Quantum Max Cut on an open chain of 6, with weights

On 6 qubits, hᵢⱼ = (1 − SWAPᵢⱼ)/2 projects on a singlet. Bound the top eigenvalue λ of Σ w hᵢⱼ over the 5 edges:
w = 2 on 1–2, 5–6
w = 1 on 2–3, 3–4, 4–5

Bounds are rounded outwards (lower ones down, upper ones up). Percentages come from the printed bounds, and the share of λ that the matching achieves is rounded down.

Any state's score bounds λ from below. A maximum cut, {1,3,5} | {2,4,6}, takes every edge, and scores 7/2 as a product state. Singlets on the matching 1–2, 3–4, 5–6 leave 1/4 on the other edges, and score 5 + 2/4 = 5.5.

From above, a star of d edges has Σh ≤ (d+1)/2, so the positive parts of 2⟨h⟩ − 1 form a fractional matching. Its dual, yᵢ + yⱼ ≥ w with y = 2 on {1,5} and 1 on {3} (0 elsewhere), gives λ ≤ (7 + 5)/2 = 6.

Squares of Hermitian operators are nonnegative, and expand by h² = h and {hᵢⱼ, hᵢₖ} = (hᵢⱼ + hᵢₖ − hⱼₖ)/2. Images are under (1 6)(2 5)(3 4).
  (8 − 7h₁₂ − 2h₂₃)² = 64 − 56h₁₂ − 21h₂₃ − 7h₁₃, weight 11, 2 images
  (6 − 2h₂₃ − 5h₃₄)² = 36 − 15h₂₃ − 30h₃₄ − 5h₂₄, weight 5, 2 images
The weighted sum is ≥ 0, with constant 2×11×64 + 2×5×36 = 1768. Dropping non-edges, each coefficient of −h should reach 308w:
  1–2, 5–6: 11×56 = 616
  2–3, 4–5: 11×21 + 5×15 = 306, short by 2 each
  3–4: 2×5×30 = 300, short by 8
Since h ≤ 1, λ ≤ (1768 + 12)/308 < 5.7793.

Diagonalization certifies 5.64719 ≤ λ ≤ 5.64720. Measured from the lower end, the stars are 6.2% off and these squares 2.3%. At level k of a hierarchy, a semidefinite program finds the best sum of squares of degree-k polynomials in Paulis or swaps:
  Pauli level 1 (9 moments): λ ≤ 7.0001, 24% off
  swap level 1 (36 moments): λ ≤ 5.64720, <0.001% off
  Pauli level 2 (36 moments): λ ≤ 5.64720, <0.001% off
  swap level 2 (47 moments, 0.2 s): λ ≤ 5.64720, <0.001% off

Total spin 3 scores 0. For each lower total spin S, the top eigenvalue, and its bound from swap level 1 with ⟨hS²⟩ = S(S+1)⟨h⟩ imposed:
  S = 2, irrep [5,1], dimension 6 − 1 = 5: x/2 ≈ 2.452, where x³ − 8x² + 16x − 4 = 0; bound 2.507
  S = 1, irrep [4,2], dimension 15 − 6 = 9: 4.805; bound 4.811
  S = 0, irrep [3,3], dimension 20 − 15 = 5: x/2 ≈ 5.647, where x⁴ − 22x³ + 152x² − 372x + 236 = 0; bound 5.648
Only S = 0 has a bound reaching λ.

By the printed squares alone, the matching achieves 5.5/5.7793 ≥ 95.1% of λ.